Choosing moments to bound the energy of a seven-site cluster with 10 bonds in the Hubbard model

The seven sites have one orbital each, and the 10 bonds are 1–2–3–4–5, 6–7, 1–4, 2–4, 2–5, 2–7 and 4–6. The Hamiltonian is H = −t Σ hᵢⱼ + U Σ nᵢ↑nᵢ↓, where hᵢⱼ = Σσ (c†ᵢσ cⱼσ + h.c.) hops along a bond. Here t = −1 and U = 2, so energies are in units of |t|.

E₀ is the lowest energy of this finite lattice model with five electrons. Which of nine families of constraints raise a lower bound on it most cheaply?

Bounds are rounded outwards (lower ones down, upper ones up), and in the table of candidates, shares between 1.5% and 2% are rounded down. Unless stated otherwise, gaps and percentages come from the printed numbers.

The one-electron levels are −2.133, −2, 0 (three times), 0.860 and 3.273, so five free electrons leave an open shell, with one in the three orbitals at 0, at a total of −8.27. With the interaction, the best determinant found gives E₀ ≤ −6.68485, and a Lanczos vector of spin 1/2 over 735 determinants gives E₀ ≤ −6.94319. Their difference, 0.25834, serves as the correlation energy.

A ground state chosen with total Sᶻ = ½ makes the matrix ⟨A†B⟩ positive semidefinite for A, B in any list of operators, and has ⟨A†(Σnᵢ − 5)⟩ = ⟨A†(Sᶻ − ½)⟩ = 0, so the least ⟨H⟩ under these conditions is a lower bound. The first list has 1, cᵢσ, nᵢ, nᵢ↑nᵢ↓, cᵢ↑cᵢ↓, the spins Sᵢ and their adjoints. Averaging over the 12 permutations of the sites that preserve H leaves 91 unknown moments, and the bound is −8.26528, which up to rounding is no better than dropping the interaction. No state has the optimal moments found. They make site 2 empty, single and double with probabilities p₀ = 0.065, p₁ = 0.935 and p₂ = 0.000, for which Cauchy–Schwarz limits √(⟨h₁₂⟩² + ⟨h₂₃⟩² + ⟨h₂₄⟩² + ⟨h₂₅⟩² + ⟨h₂₇⟩²) to √(8p₁)(√p₀ + √p₂) = 0.70, yet they have √(0.775² + 0.775² + 0.218² + 0.775² + 1.220²) = 1.83.

At site 2 the equations of motion are
  [c₂↑, H] = c₁↑ + c₃↑ + c₄↑ + c₅↑ + c₇↑ + 2n₂↓c₂↑,
  [n₂↓c₂↑, H] = 2n₂↓c₂↑ + (n₂↓c₁↑ − S⁻₂c₁↓ + c†₁↓c₂↑c₂↓) + (n₂↓c₃↑ − S⁻₂c₃↓ + c†₃↓c₂↑c₂↓) + (n₂↓c₄↑ − S⁻₂c₄↓ + c†₄↓c₂↑c₂↓) + (n₂↓c₅↑ − S⁻₂c₅↓ + c†₅↓c₂↑c₂↓) + (n₂↓c₇↑ − S⁻₂c₇↓ + c†₇↓c₂↑c₂↓).
They suggest some of these nine candidates, each taken together with adjoints, spin-rotated images and i ↔ j:
- Hubbard operators: nᵢ↓cᵢ↑ on the 7 sites
- bond hops: c†ᵢσ cⱼσ′ on the 10 bonds
- spin-dressed electrons: Sᶻᵢcⱼ↑ + S⁻ᵢcⱼ↓ on the 10 bonds
- pair-dressed holes: c†ⱼ↓cᵢ↑cᵢ↓ on the 10 bonds
- electron triples: cᵢ↑cᵢ↓cⱼ↑ on the 10 bonds
- distant spin dressings: Sᶻᵢcₖ↑ + S⁻ᵢcₖ↓ on the 11 pairs i, k two bonds apart
- distant charge dressings: nᵢcₖ↑ on the 11 pairs i, k two bonds apart
- two-site density matrices: ρ ⪰ 0 on the 10 bonds
- stationarity conditions: ⟨[H, A†B]⟩ = 0, true of any eigenstate, for A and B of the form cᵢ↑ or nᵢ↓cᵢ↑

Each round tries every candidate left. The table gives the share of the remaining gap that it closes, and in brackets the moments that it adds. Of those that close at least 2% and a third of the round's largest share, the best per added moment is kept. A row ends when its family is kept. We stop after six rounds. Figures for sets whose bounds aren't printed use unrounded values.

candidate | round 1 | round 2 | round 3 | round 4 | round 5 | round 6
Hubbard operators | 85% (36)
bond hops | 69% (175) | 11% (163) | 22% (122) | 11% (99)
spin-dressed electrons | 0% (139) | 57% (156)
pair-dressed holes | 40% (110) | 28% (138) | 22% (206) | 14% (247) | 28% (225)
electron triples | 0% (121) | 0% (105) | 1% (93) | 0% (93) | 8% (78) | 24% (24)
distant spin dressings | 0% (113) | 40% (127) | 68% (209)
distant charge dressings | 0.2% (107) | 7% (117) | 10% (210) | 14% (220) | 14% (202) | 30% (256)
two-site density matrices | 24% (20) | 4% (0) | 2% (0) | 1% (0) | 1% (0) | 5% (0)
stationarity conditions | 0% (38) | 1% (29) | 1% (29) | 0.1% (29) | 1.7% (18) | 11% (14)

round | added | moments | largest block | seconds for the kept set | E₀ ≥ | gap/correlation energy
1 | Hubbard operators | 127 | 11 | 0.07 | −7.13605 | 75%
2 | spin-dressed electrons | 283 | 16 | 0.2 | −7.02653 | 32%
3 | distant spin dressings | 492 | 25 | 0.5 | −6.96987 | 10%
4 | bond hops | 591 | 27 | 0.8 | −6.96705 | 9.2%
5 | pair-dressed holes | 816 | 33 | 1.5 | −6.96045 | 6.7%
6 | electron triples | 840 | 33 | 1.7 | −6.95633 | 5.1%

The spin-dressed electrons work together with the Hubbard operators: they raise the bound by under 0.001 in round 1, but by 0.10952 in round 2. Once the Hubbard operators are in, the gain from bond hops falls from 0.915 to 0.020. Leaving one family out of the final set multiplies its gap by 8.7 (Hubbard operators), 4.1 (spin-dressed electrons), 2.8 (distant spin dressings), 1.22 (bond hops), 1.66 (pair-dressed holes) and 1.31 (electron triples).

Here are some uncertified moments of the optima found, beside the symmetry-averaged trial state's. Spin correlations are left out where the energy needn't fix them yet.

moment | round 1 | round 2 | round 6 | trial state
⟨n₁⟩ | 0.680 | 0.714 | 0.716 | 0.717
⟨n₂⟩ | 0.837 | 0.817 | 0.817 | 0.817
⟨n₆⟩ | 0.642 | 0.611 | 0.609 | 0.608
⟨n₁↑n₁↓⟩ | 0.029 | 0.035 | 0.045 | 0.046
⟨n₂↑n₂↓⟩ | 0.096 | 0.118 | 0.122 | 0.125
⟨n₆↑n₆↓⟩ | 0.045 | 0.052 | 0.054 | 0.055
⟨h₁₂⟩ | −0.729 | −0.728 | −0.733 | −0.733
⟨h₂₄⟩ | −0.225 | −0.156 | −0.121 | −0.115
⟨h₂₇⟩ | −1.078 | −1.179 | −1.197 | −1.204
⟨h₆₇⟩ | −1.117 | −1.032 | −1.020 | −1.017
⟨S₁·S₂⟩ | – | −0.066 | −0.065 | −0.065
⟨S₂·S₄⟩ | – | 0.012 | 0.014 | 0.014
⟨S₂·S₇⟩ | – | −0.180 | −0.185 | −0.186
⟨S₆·S₇⟩ | – | −0.114 | −0.112 | −0.111

The mean occupations per one-electron orbital, each rounded on its own, are:

level | round 1 | round 2 | round 6 | trial state
−2.133 | 1.900 | 1.906 | 1.918 | 1.920
−2.000 | 1.918 | 1.947 | 1.946 | 1.949
0.000 | 0.390 | 0.374 | 0.370 | 0.368
0.860 | 0.009 | 0.018 | 0.015 | 0.015
3.273 | 0.003 | 0.008 | 0.012 | 0.012

With the multipliers checked in interval arithmetic, the families kept give −6.95633 ≤ E₀ ≤ −6.94319. For other values of U, here is the bracket with the first list and Hubbard operators, and the share of it that one more family closes.

U | −8 | −2 | 1 | 4 | 8 | 16
E₀ ≤ | −20.217 | −10.610 | −7.517 | −6.177 | −5.448 | −4.956
E₀ ≥ | −21.454 | −10.896 | −7.589 | −6.624 | −6.150 | −5.796
bond hops | 11% | 28% | 15% | 20% | 21% | 15%
spin-dressed electrons | 13% | 35% | 58% | 63% | 69% | 68%
pair-dressed holes | 27% | 42% | 37% | 23% | 14% | 4%
electron triples | 0% | 0% | 0% | 0% | 0% | 0%
distant spin dressings | 5% | 18% | 44% | 38% | 29% | 17%
distant charge dressings | 11% | 16% | 10% | 7% | 7% | 3%
two-site density matrices | 18% | 21% | 2% | 15% | 13% | 6%
stationarity conditions | 2% | 1% | 0.2% | 4% | 3% | 4%